Mean-field theory and entanglement in the XY model in a field on a triangle

Each site has a spin ½ with Pauli matrices X, Y, Z, and a string is a product of these. Is the lowest energy of a product of single-site states also a lower bound on the lowest eigenvalue E₀?
  (a) H = −2X₁X₂ − 2X₁X₃ − 2X₂X₃ − Y₁Y₂ − Y₁Y₃ − Y₂Y₃ − 4Z₁ − 4Z₂ − 4Z₃
  (b) H = −2X₁X₂ − X₁X₃ − 4X₂X₃ − 4Y₁Y₂ − 4Y₁Y₃ − 4Y₂Y₃ − 4X₁ − 2X₂ − 2X₃
  (c) H = 2X₁X₂ + 2X₁X₃ + 2X₂X₃ − 3Y₁Y₂ − 3Y₁Y₃ − 3Y₂Y₃ − Z₁ − Z₂ − Z₃

Bounds are rounded outwards (lower ones down, upper ones up). Percentages come from the rounded numbers as printed.

(a) Such a product, with Bloch vectors (xᵢ, yᵢ, zᵢ), has the energy E = −2x₁x₂ − 2x₁x₃ − 2x₂x₃ − y₁y₂ − y₁y₃ − y₂y₃ − 4z₁ − 4z₂ − 4z₃. Each vector has length at most 1, so with one Lagrange multiplier for each site,
  L = 4(x₁² + y₁² + z₁²) + 4(x₂² + y₂² + z₂²) + 4(x₃² + y₃² + z₃²) ≤ 12,
and completing the squares gives
  2E + L + 12 = 4(z₁ − 1)² + 4(z₂ − 1)² + 4(z₃ − 1)² + (2x₁ − x₂ − x₃)² + 3(x₂ − x₃)² + (1/4)(4y₁ − y₂ − y₃)² + (5/12)(3y₂ − y₃)² + (10/3)y₃².
So every product of single-site states, and every mixture of them, has E ≥ −(12 + 12)/2 = −12.

Now allow entanglement, and take the state (unnormalized, with Z = 1 on ↑):
  7|↑↑↑⟩ + |↑↓↓⟩ + |↓↑↓⟩ + |↓↓↑⟩ on sites 1, 2 and 3, with ⟨Z₁⟩ = ⟨Z₂⟩ = ⟨Z₃⟩ = 12/13, ⟨X₁X₂⟩ = ⟨X₁X₃⟩ = ⟨X₂X₃⟩ = 4/13, ⟨Y₁Y₂⟩ = ⟨Y₁Y₃⟩ = ⟨Y₂Y₃⟩ = −3/13
This gives ⟨H⟩ = −2·(4/13) − 2·(4/13) − 2·(4/13) + 3/13 + 3/13 + 3/13 − 4·(12/13) − 4·(12/13) − 4·(12/13) = −159/13 ≤ −12.2307. That is 1.9% deeper than the bound on products. So mean-field theory gives no lower bound, and every ground state is entangled.

On any set of mutually anticommuting strings P, Σ⟨P⟩² ≤ 1, because the operator Σ⟨P⟩P has the mean Σ⟨P⟩² and squares to that same number. These inequalities can be added with weights. The weighted sets
  1 × {X₁X₃, Y₁Y₂, Z₁}
  1 × {X₂X₃, Y₁Y₃, Z₃}
  1 × {X₁X₂, Y₂Y₃, Z₂}
add up to ⟨X₁X₂⟩² + ⟨X₁X₃⟩² + ⟨X₂X₃⟩² + ⟨Y₁Y₂⟩² + ⟨Y₁Y₃⟩² + ⟨Y₂Y₃⟩² + ⟨Z₁⟩² + ⟨Z₂⟩² + ⟨Z₃⟩² ≤ 3. By Cauchy–Schwarz, with each squared coupling divided by its coefficient in that sum,
  ⟨H⟩² ≤ 3·(4 + 4 + 4 + 1 + 1 + 1 + 16 + 16 + 16) = 189,
so all states have ⟨H⟩ ≥ −3√21 ≥ −13.7478.

Hence −13.7478 ≤ E₀ ≤ −12.2307, a gap of 12% of the trial energy's depth below the spectrum's mean (at 0). Numerically (uncertified) E₀ ≈ −12.2915, so the lower bound has 96% of the slack.

(b) Here E = −2x₁x₂ − x₁x₃ − 4x₂x₃ − 4y₁y₂ − 4y₁y₃ − 4y₂y₃ − 4x₁ − 2x₂ − 2x₃. With
  L = 9(x₁² + y₁²) + 9(x₂² + y₂²) + 8(x₃² + y₃²) ≤ 26,
we have
  2E + L + 16/3 = 2(−y₁ − y₂ + 2y₃)² + (1/7)(7y₁ − 6y₂)² + (13/7)y₂² + (1/8)(−x₁ − 4x₂ + 8x₃ − 2)² + (1/28)(−5x₁ + 14x₂ − 6)² + (149/168)(3x₁ − 2)².
So every product of single-site states has E ≥ −(26 + 16/3)/2 = −47/3 ≥ −15.6667.

Now allow entanglement, and take the state:
  |↑↑↑⟩ + 6|↑↑↓⟩ + 6|↑↓↑⟩ + 5|↑↓↓⟩ + 5|↓↑↑⟩ + 6|↓↑↓⟩ + 6|↓↓↑⟩ + |↓↓↓⟩ on sites 1, 2 and 3, with ⟨X₁⟩ = ⟨X₂X₃⟩ = 41/49, ⟨X₂⟩ = ⟨X₃⟩ = ⟨X₁X₂⟩ = ⟨X₁X₃⟩ = 36/49, ⟨Y₁Y₂⟩ = ⟨Y₁Y₃⟩ = 24/49, ⟨Y₂Y₃⟩ = 31/49
This gives ⟨H⟩ = −2·(36/49) − 36/49 − 4·(41/49) − 4·(24/49) − 4·(24/49) − 4·(31/49) − 4·(41/49) − 2·(36/49) − 2·(36/49) = −128/7 ≤ −18.2857. That is 17% deeper than the bound on products, so the ground state is entangled.

The weighted sets
  4 × {Y₁Y₂, X₁}
  1 × {Y₁Y₂, X₂}
  1 × {X₁X₂, Y₁Y₃}
  4 × {X₂X₃, Y₁Y₃}
  1 × {X₁X₂, Y₂Y₃}
  1 × {X₁X₃, Y₂Y₃}
  1 × {Y₂Y₃, X₂}
  2 × {Y₂Y₃, X₃}
add up to 2⟨X₁X₂⟩² + ⟨X₁X₃⟩² + 4⟨X₂X₃⟩² + 5⟨Y₁Y₂⟩² + 5⟨Y₁Y₃⟩² + 5⟨Y₂Y₃⟩² + 4⟨X₁⟩² + 2⟨X₂⟩² + 2⟨X₃⟩² ≤ 15. By Cauchy–Schwarz,
  ⟨H⟩² ≤ 15·(4/2 + 1 + 16/4 + 16/5 + 16/5 + 16/5 + 16/4 + 4/2 + 4/2) = 369,
so all states have ⟨H⟩ ≥ −3√41 ≥ −19.2094.

Hence −19.2094 ≤ E₀ ≤ −18.2857, a gap of 5.1% of the trial energy's depth below the spectrum's mean (at 0). Numerically E₀ ≈ −18.3006, so the lower bound has 98% of the slack.

(c) Here E = 2x₁x₂ + 2x₁x₃ + 2x₂x₃ − 3y₁y₂ − 3y₁y₃ − 3y₂y₃ − z₁ − z₂ − z₃. With
  L = 6(x₁² + y₁² + z₁²) + 6(x₂² + y₂² + z₂²) + 6(x₃² + y₃² + z₃²) ≤ 18,
we have
  2E + L + 1/2 = (1/6)(6z₁ − 1)² + (1/6)(6z₂ − 1)² + (1/6)(6z₃ − 1)² + (3/2)(2y₁ − y₂ − y₃)² + (9/2)(y₂ − y₃)² + (2/3)(3x₁ + x₂ + x₃)² + (1/3)(4x₂ + x₃)² + 5x₃².
So every product of single-site states has E ≥ −(18 + 1/2)/2 = −37/4 = −9.25.

Now allow entanglement, and take the state:
  2|↑↑↑⟩ − |↑↓↓⟩ − |↓↑↓⟩ − |↓↓↑⟩ on sites 1, 2 and 3, with ⟨Z₁⟩ = ⟨Z₂⟩ = ⟨Z₃⟩ = 3/7, ⟨X₁X₂⟩ = ⟨X₁X₃⟩ = ⟨X₂X₃⟩ = −2/7, ⟨Y₁Y₂⟩ = ⟨Y₁Y₃⟩ = ⟨Y₂Y₃⟩ = 6/7
This gives ⟨H⟩ = 2·(−2/7) + 2·(−2/7) + 2·(−2/7) − 3·(6/7) − 3·(6/7) − 3·(6/7) − 3/7 − 3/7 − 3/7 = −75/7 ≤ −10.7142. That is 16% deeper than the bound on products, so the ground state is entangled.

The weighted sets
  1 × {X₁X₃, Y₁Y₂, Z₁}
  1 × {X₂X₃, Y₁Y₃, Z₃}
  1 × {X₁X₂, Y₂Y₃, Z₂}
add up to ⟨X₁X₂⟩² + ⟨X₁X₃⟩² + ⟨X₂X₃⟩² + ⟨Y₁Y₂⟩² + ⟨Y₁Y₃⟩² + ⟨Y₂Y₃⟩² + ⟨Z₁⟩² + ⟨Z₂⟩² + ⟨Z₃⟩² ≤ 3. By Cauchy–Schwarz,
  ⟨H⟩² ≤ 3·(4 + 4 + 4 + 9 + 9 + 9 + 1 + 1 + 1) = 126,
so all states have ⟨H⟩ ≥ −3√14 ≥ −11.2250.

Hence −11.2250 ≤ E₀ ≤ −10.7142, a gap of 4.8% of the trial energy's depth below the spectrum's mean (at 0). Numerically E₀ ≈ −10.7178, so the lower bound has over 99% of the slack.